Quantum free energy of three quartic wells in a row at T = 1/2

With ħ and Boltzmann's constant 1, H = (p_x² + p_y² + p_z²)/2 + V on the whole of space, and V = −x² − (1/2)xy − y² − (1/2)yz − z² + x⁴ + y⁴ + z⁴. Bound F = −T ln Z, where Z = tr e^(−H/T).

Bounds are rounded outwards (lower ones down, upper ones up), and the gaps between them come from the printed numbers, unless stated otherwise.

Take a Gaussian state centred at 0 with covariances [3/8, 1/16, 0; 1/16, 3/8, 1/16; 0, 1/16, 3/8] in position and [5/6, −1/12, 0; −1/12, 5/6, −1/12; 0, −1/12, 5/6] in momentum. By Wick, ⟨x⁴⟩ = 27/64, ⟨y⁴⟩ = 27/64, ⟨z⁴⟩ = 27/64, ⟨x²⟩ = 3/8, ⟨xy⟩ = 1/16, ⟨y²⟩ = 3/8, ⟨yz⟩ = 1/16 and ⟨z²⟩ = 3/8, so ⟨H⟩ = 5/4 + 27/64 + 27/64 + 27/64 − 3/8 − 1/32 − 3/8 − 1/32 − 3/8 = 85/64. The covariances' product has eigenvalues (n + ½)² = (29 − 2√2)/96, 5/16, (29 + 2√2)/96, and those Bose occupations give the entropy S = Σ[(n + 1)ln(n + 1) − n ln n] ≈ 0.6086. Any state has ⟨H⟩ − TS ≥ F (Gibbs–Bogoliubov), so F ≤ 1.0239.

Oscillator states |n,m,l⟩ of frequencies 3/2, 3/2 and 3/2 have ⟨H⟩ = (2/3)n² + (2/3)m² + (2/3)l² + (3/4)n + (3/4)m + (3/4)l + 9/8, whose lowest values are 1.125, 2.542, 2.542, 2.542, 3.958, 3.958, 3.958. By Peierls's inequality their Boltzmann factors sum to at most Z, so all those with n, m, l ≤ 9 together give F ≤ 1.0390.

From below, V = (5/9)x² − (1/2)xy + (5/9)y² − (1/2)yz + (5/9)z² − 49/27 + P with P = (x² − 7/9)² + (y² − 7/9)² + (z² − 7/9)² ≥ 0. Dropping P lowers every level, and leaves a harmonic well with floor −49/27, Hessian [10/9, −1/2, 0; −1/2, 10/9, −1/2; 0, −1/2, 10/9] and ω² = (20 − 9√2)/18, 10/9, (20 + 9√2)/18. The floor plus Σ T ln(2 sinh(ω/2T)), about −1.8148 + 0.1532 + 0.4623 + 0.6393, gives F ≥ −0.5600.

Another split, picked for its gap in a larger basis, is V = 3x² − (1/2)xy + 3y² − (1/2)yz + 3z² − 12 + P with P = (x² − 2)² + (y² − 2)² + (z² − 2)². Now keep P, and let Π project on the harmonic well's states of few quanta. The levels of ΠHΠ bound F from above. Replacing P by the smaller PΠ(ΠPΠ)⁻¹ΠP (Bazley–Fox) bounds it from below, and changes only finitely many harmonic levels, so the rest sum exactly. Gaps are relative to the estimated mean energy above V's minimum, Δ ≈ 2.62.
quanta | states | F ≥ | F ≤ | gap/Δ | time
1 | 4 | −4.411 | 1.486 | 225% | 0.01 s
2 | 10 | −2.322 | 1.010 | 127% | 0.02 s
3 | 20 | −0.304 | 0.937 | 47% | 0.02 s
4 | 35 | 0.744 | 0.885 | 5.4% | 0.03 s
6 | 84 | 0.8549 | 0.8633 | 0.32% | 0.08 s
8 | 165 | 0.8587 | 0.8599 | 0.046% | 0.2 s
11 | 364 | 0.859201 | 0.859272 | 0.0027% | 1 s
14 | 680 | 0.8592273 | 0.8592312 | 0.00015% | 4 s
With 84 states the first levels lie in [0.983, 0.986], [1.96, 2.00], [2.26, 2.29], [2.51, 2.54], [3.18, 3.23], [3.48, 3.51], [3.71, 3.74]. With the first split, 84 states would leave an unrounded gap of 8.6% of Δ. That split's harmonic bound beats the first row's lower bound.

These are the bounds on F over a range of temperatures, with each simple method's parameters chosen anew.
T | harmonic: F ≥ | 680 states | Gaussian: F ≤ | Peierls: F ≤
1 | −1.634 | [0.136, 0.137] | 0.430 | 0.387
1/2 | −0.560 | [0.859, 0.860] | 1.024 | 1.039
1/4 | −0.294 | [0.978, 0.979] | 1.104 | 1.123
1/8 | −0.249 | [0.984, 0.985] | 1.105 | 1.124